Ising model on the A15 lattice, with J₁, J₂, J₃, J₄, J₅ and J₇′

The infinite A15 lattice has sites (0,0,0), (2,2,2) of type A and (0,2,−1), (2,−1,0), (2,1,0), (0,2,1), (−1,0,2), (1,0,2) of type B, repeated with periods (4,0,0), (0,4,0) and (0,0,4), with metric R² = x² + y² + z². Each site has a spin σ = ±1, and H = Σ J σᵢσⱼ, counting each pair once, with couplings labelled by symmetry class.

class | R² | example | pairs per site
1 | 4 | (2,−1,0) to (2,1,0), B–B | 3/4
2 | 5 | (0,0,0) to (2,1,0), A–B | 3
3 | 6 | (2,1,0) to (0,2,1), B–B | 3
4 | 12 | (0,0,0) to (2,2,2), A–A | 1
5 | 13 | (0,0,0) to (2,3,0), A–B | 3
7′ | 16 | (0,0,0) to (4,0,0), A–A | 3/4

Bound the ground-state energy per site, E₀, for (J₁, J₂, J₃, J₄, J₅, J₇′) = (12, −3, −1, 4, 3, 4), (5, −2, 1, 1, 1, −1), (−6, −4, 2, 1, 2, 2) and (5, 3, 3, 1, 1, 1).

With spatial averages C = ⟨σᵢσⱼ⟩, the energy per site is E = (3/4)J₁C₁ + 3J₂C₂ + 3J₃C₃ + J₄C₄ + 3J₅C₅ + (3/4)J₇′C₇′. An inequality that holds in every state of a small cluster can be averaged over all the cluster's symmetry images. That makes it a linear constraint on these moments in any configuration, periodic or not. Below, a, b, c, … are the values on a cluster's sites, in order, and brackets give the classes of their pairs. Each step adds a constraint that the last optimum violates, and minimizes E again. The steps were picked from a wider search, with the final certificate known.

For (12, −3, −1, 4, 3, 4), E = 9C₁ − 9C₂ − 3C₃ + 4C₄ + 9C₅ + 3C₇′. Term by term, E ≥ −37 at the moments (C₁, C₂, C₃, C₄, C₅, C₇′) = (−1, 1, 1, −1, −1, −1).
On the triangle a (2,−1,0), b (0,0,0), c (2,1,0) [ac in class 1; ab, bc in 2], ⟨(a−b+c)²⟩ = 3 + 2C₁ − 4C₂ ≥ 1, as the sum is odd, so L₁ = 1 + C₁ − 2C₂ ≥ 0. It was −2 at the last optimum; now linear programming gives E ≥ −28 at (−1, 0, 1, −1, −1, −1).
On the triangle a (0,0,0), b (4,0,0), c (2,3,0) [ac, bc in 5; ab in 7′], (a+b+c)² ≥ 1 gives L₂ = 1 + 2C₅ + C₇′ ≥ 0. It was −2; now E ≥ −22 at (−1, 0, 1, −1, −1, 1).
On (0,0,0), (2,1,0), (2,3,0) [bc in 1; ab in 2; ac in 5], (a+b+c)² ≥ 1 gives L₃ = 1 + C₁ + C₂ + C₅ ≥ 0. It was −1; now E ≥ −19 at (−1, 0, 1, −1, 0, −1).
On (2,−1,0), (2,1,0), (1,0,2) [ab in 1; ac, bc in 3], (a+b−c)² ≥ 1 gives L₄ = 1 + C₁ − 2C₃ ≥ 0. It was −2; now E ≥ −17 at (−1/3, 1/3, 1/3, −1, −1, 1).
On (0,0,0), (2,1,0), (2,2,2) [ab, bc in 2; ac in 4], (a−b+c)² ≥ 1 gives L₅ = 1 − 2C₂ + C₄ ≥ 0. It was −2/3; now E ≥ −16 at (−1, 0, 0, −1, 0, −1).
On (0,0,0), (4,0,0), (2,2,2) [ac, bc in 4; ab in 7′], (a+b+c)² ≥ 1 gives L₆ = 1 + 2C₄ + C₇′ ≥ 0. It was −2; now E ≥ −15 at (−3/5, 1/5, 1/5, −3/5, −3/5, 1/5).
On a (2,−1,0), b (0,0,0), c (2,1,0), d (1,0,2), e (3,0,2) [ac, de in 1; ab, bc, bd in 2; ad, ae, cd, ce in 3; be in 5], ⟨(b+d+e−a−c)²⟩ = 5 + 4C₁ − 2C₂ − 8C₃ + 2C₅ ≥ 1, so L₇ = 2 + 2C₁ − C₂ − 4C₃ + C₅ ≥ 0. It was −4/5; now E ≥ −72/5 at (−3/5, 1/5, 0, −3/5, −3/5, 1/5).
On a (2,2,−2), b (2,−1,0), c (0,0,0), d (4,0,0), e (2,2,2) [bc, bd in 2; ac, ad, ce, de in 4; ab, be in 5; ae, cd in 7′], ⟨(a+b+c+d+e)²⟩ = 5 + 4C₂ + 8C₄ + 4C₅ + 4C₇′ ≥ 1, so L₈ = 1 + C₂ + 2C₄ + C₅ + C₇′ ≥ 0. It was −2/5; now E ≥ −14 at (−1/2, 1/4, 0, −1/2, −3/4, 1/2).
On (0,0,0), (4,0,0), (1,0,2) [ac in 2; bc in 5; ab in 7′], (b+c−a)² ≥ 1 gives L₉ = 1 − C₂ + C₅ − C₇′ ≥ 0. It was −1/2; now E ≥ −68/5 at (−3/5, 1/5, 0, −2/5, −3/5, 1/5).
The certificate is E + 68/5 = (113/20)L₁ + (9/5)L₂ + (37/20)L₃ + (3/4)L₇ + 2L₈ + (4/5)L₉, in which no term is negative. From above, a search of periodic cells suggests σ = −1 only where x + y − z ≡ 0, 1, 4, 7, 8 mod 10 (40-site cell). Per cell 24 of 30, 48 of 120, 60 of 120, 28 of 40, 96 of 120 and 12 of 30 pairs are antiparallel, which matches the optimum, so E₀ = −68/5.
Relative to the ordering energy (a uniformly random configuration’s energy minus this one’s), 68/5, the gap went 172%, 106%, 62%, 40%, 25%, 18%, 10%, 5.9%, 2.9%, 0, and dropping one constraint reopens it to 27% (L₁), 23% (L₂), 9.1% (L₃), 4.4% (L₇), 5.9% (L₈) or 2.9% (L₉). For general couplings the multipliers are (6J₁ − 18J₂ + 15J₃ + 2J₄ − 6J₅ + 3J₇′)/20 on L₁, (18J₅ + 6J₇′ − 3J₁ − 6J₂ − 6J₄)/20 on L₂, (9J₁ + 18J₂ + 15J₃ − 2J₄ + 6J₅ − 3J₇′)/20 on L₃, −3J₃/4 on L₇, J₄/2 on L₈ and (4J₄ + 18J₅ − 3J₁ − 6J₂ − 9J₇′)/20 on L₉. Varying J₇′ alone, the proof holds for −2 ≤ J₇′ ≤ 52/9. Below −2 the structure is beaten by σ = −1 only where x + y − z ≡ 2, 3 mod 4 (8-site cell), with moments (−1, 0, 0, −1, 0, 1). Above 52/9 it is beaten by σ = −1 only where x − y + z ≡ 0, 1, 2, 5 mod 8 (16-site cell), with moments (−1, 0, 0, 0, 0, −1).

For (5, −2, 1, 1, 1, −1), E = (15/4)C₁ − 6C₂ + 3C₃ + C₄ + 3C₅ − (3/4)C₇′. With L₁ to L₉, E ≥ −44/5 at (−3/5, 1/5, −1, −2/5, −3/5, 1/5).
On the sites of L₄, (a+b+c)² ≥ 1 gives L₁₀ = 1 + C₁ + 2C₃ ≥ 0. It was −8/5; now E ≥ −45/7 at (−3/7, 2/7, −2/7, −3/7, −4/7, 1/7).
On a (0,0,0), b (2,1,0), c (0,2,1), d (1,0,2), e (2,2,2) [ab, ac, ad, be, ce, de in 2; bc, bd, cd in 3; ae in 4], ⟨(b+c+d−a−e)²⟩ = 5 − 12C₂ + 6C₃ + 2C₄ ≥ 1, so L₁₁ = 2 − 6C₂ + 3C₃ + C₄ ≥ 0. It was −1; now E ≥ −25/4 at (−2/3, 1/6, −1/6, −1/2, −1/2, 1/3).
The certificate is E + 25/4 = (11/8)L₁ + 2L₃ + (1/8)L₈ + (7/8)L₉ + (3/8)L₁₀ + (3/4)L₁₁. Take σ = −1 only at (1,0,−6), (0,2,−5), (1,0,−2), (0,2,−1), (2,−5,0), (2,−1,0), (0,0,0), (0,4,0), (2,5,0), (0,−2,1), (0,2,1), (2,−6,2), (2,−2,2), (1,0,2), (1,0,6), (2,1,8), with periods (4,0,0), (0,4,4), (0,8,−8) (32-site cell). Per cell 20 of 24, 40 of 96, 56 of 96, 24 of 32, 72 of 96 and 8 of 24 pairs are antiparallel, which matches the optimum, so E₀ = −25/4.
Relative to the ordering energy, 25/4, the gap went 41%, 2.9%, 0, and dropping one constraint reopens it to 6.7% (L₁), 2.3% (L₃), 0.57% (L₈), 12% (L₉), 4.0% (L₁₀) or 2.9% (L₁₁). The simpler choice of σ = −1 only where x + y − z ≡ 2, 3 mod 4 (8-site cell) has moments (−1, 0, 0, −1, 0, 1), so the certificate's nonzero term is L₁₁ = 1, and it lies (3/4)·1 = 3/4 above the lower bound.

For (−6, −4, 2, 1, 2, 2), E = −(9/2)C₁ − 12C₂ + 6C₃ + C₄ + 6C₅ + (3/2)C₇′. With L₁ to L₁₁, E ≥ −13 at (1, 0, −1, 1, −2/3, 1/3).
On the sites of L₃, (a−b+c)² ≥ 1 gives L₁₂ = 1 − C₁ − C₂ + C₅ ≥ 0. It was −2/3; now E ≥ −11 at (1, 0, −1, 1, 0, −1).
On (2,1,0), (0,2,1), (1,0,2) [all pairs in class 3], (a+b+c)² ≥ 1 gives L₁₃ = 1 + 3C₃ ≥ 0. It was −2; now E ≥ −19/2 at (2/3, 1/3, −1/3, 1, 0, −1).
On (0,0,0), (4,0,0), (2,1,0) [ac, bc in 2; ab in 7′], (a+b−c)² ≥ 1 gives L₁₄ = 1 − 2C₂ + C₇′ ≥ 0. It was −2/3; now E ≥ −9 at (5/7, 1/7, −1/3, −1/7, −1/7, −5/7).
The certificate is E + 9 = (3/4)L₂ + L₁₁ + (9/2)L₁₂ + L₁₃ + (3/4)L₁₄. Take σ = −1 only at (1,0,−2), (1,4,−2), (0,−2,−1), (0,2,−1), (0,0,0), (0,4,0), (0,−2,1), (0,2,1), (−2,−2,2), (−1,0,2), (1,0,2), (3,0,2), (2,2,2), (−1,4,2), (1,4,2), (3,4,2), with periods (4,0,4), (4,0,−4), (0,8,0) (32-site cell). Per cell 4 of 24, 40 of 96, 64 of 96, 16 of 32, 56 of 96 and 20 of 24 pairs are antiparallel, and the moments are (2/3, 1/6, −1/3, 0, −1/6, −2/3), so E₀ = −9.
Relative to the ordering energy, 9, the gap went 44%, 22%, 5.6%, 0, and dropping one constraint reopens it to 13% (L₂), 22% (L₁₁), 41% (L₁₂), 22% (L₁₃) or 5.6% (L₁₄). The simpler choice of σ = −1 only at (0,2,−1), (0,0,0), (0,−2,1), (0,2,1), (−2,2,2), (0,2,3), with periods (4,4,0), (4,0,4), (0,4,4) (16-site cell) has moments (1, 0, −1/3, 0, 0, −1), so the certificate's nonzero term is L₁₁ = 1, and it lies 1 above the lower bound.

For (5, 3, 3, 1, 1, 1), E = (15/4)C₁ + 9C₂ + 9C₃ + C₄ + 3C₅ + (3/4)C₇′. With L₁ to L₁₄, E ≥ −38/3 at (−1/3, −1, −1/3, 1/3, 1/3, −1).
On (0,0,0), (2,1,0), (0,2,1) [ab, ac in 2; bc in 3], (a+b+c)² ≥ 1 gives L₁₅ = 1 + 2C₂ + C₃ ≥ 0. It was −4/3; now E ≥ −17/2 at (−1/3, −1/3, −1/3, 0, −1/3, −1/3).
On the sites of L₇, ⟨(a+b+c+d+e)²⟩ = 5 + 4C₁ + 6C₂ + 8C₃ + 2C₅ ≥ 1, so L₁₆ = 2 + 2C₁ + 3C₂ + 4C₃ + C₅ ≥ 0. It was −4/3; now E ≥ −109/18 at (5/9, −1/3, −1/3, −2/9, −7/9, 5/9).
On a (2,−1,0), b (0,0,0), c (4,0,0), d (2,1,0), e (1,0,2), f (3,0,2), g (2,2,2) [ad, ef in 1; ab, ac, bd, be, cd, cf, dg, eg, fg in 2; ae, af, de, df in 3; bg, cg in 4; ag, bf, ce in 5; bc in 7′], ⟨(a+b+c+d+e+f+g)²⟩ = 7 + 4C₁ + 18C₂ + 8C₃ + 4C₄ + 6C₅ + 2C₇′ ≥ 1, so L₁₇ = 3 + 2C₁ + 9C₂ + 4C₃ + 2C₄ + 3C₅ + C₇′ ≥ 0. It was −22/9; now E ≥ −41/8 at (1/6, −1/3, −1/3, 1, 0, −1).
On the sites of L₁₄, (a+b+c)² ≥ 1 gives L₁₈ = 1 + 2C₂ + C₇′ ≥ 0. It was −2/3; now E ≥ −5 at (−1/3, 0, −1/3, 0, 0, −1).
The certificate is E + 5 = (1/16)L₂ + (1/2)L₁₃ + (11/8)L₁₆ + (1/2)L₁₇ + (3/16)L₁₈. Take σ = −1 only at (1,0,−2), (1,4,−2), (−2,−1,0), (2,−1,0), (0,0,0), (−2,3,0), (2,3,0), (0,−2,1), (0,2,1), (−2,−2,2), (3,0,2), (2,2,2), (3,4,2), (0,−2,3), (0,2,3), (0,4,4), with periods (4,0,4), (4,0,−4), (0,8,0) (32-site cell). Per cell 16 of 24, 48 of 96, 64 of 96, 16 of 32, 48 of 96 and 24 of 24 pairs are antiparallel, which matches the optimum, so E₀ = −5.
Relative to the ordering energy, 5, the gap went 153%, 70%, 21%, 2.5%, 0, and dropping one constraint reopens it to 2.2% (L₂), 16% (L₁₃), 30% (L₁₆), 21% (L₁₇) or 2.5% (L₁₈). For general couplings the multipliers are (24J₅ − 3J₁ − 8J₄)/16 on L₂, (2J₃ − J₁)/2 on L₁₃, (3J₁ − 4J₄)/8 on L₁₆, J₄/2 on L₁₇, (24J₂ − 9J₁ − 24J₄)/16 on L₁₈ and (3J₁ − 6J₂ + 6J₄ − 6J₅ + 3J₇′)/4 on (1 + C₇′). Varying J₃ alone, the proof holds for J₃ ≥ 5/2. Below 5/2 the structure is beaten by σ = −1 only where x − y + z ≡ 0, 1, 2, 5 mod 8 (16-site cell), with moments (−1, 0, 0, 0, 0, −1).

The searches whose results were kept took 0.1 s, with candidate clusters and inequalities already listed.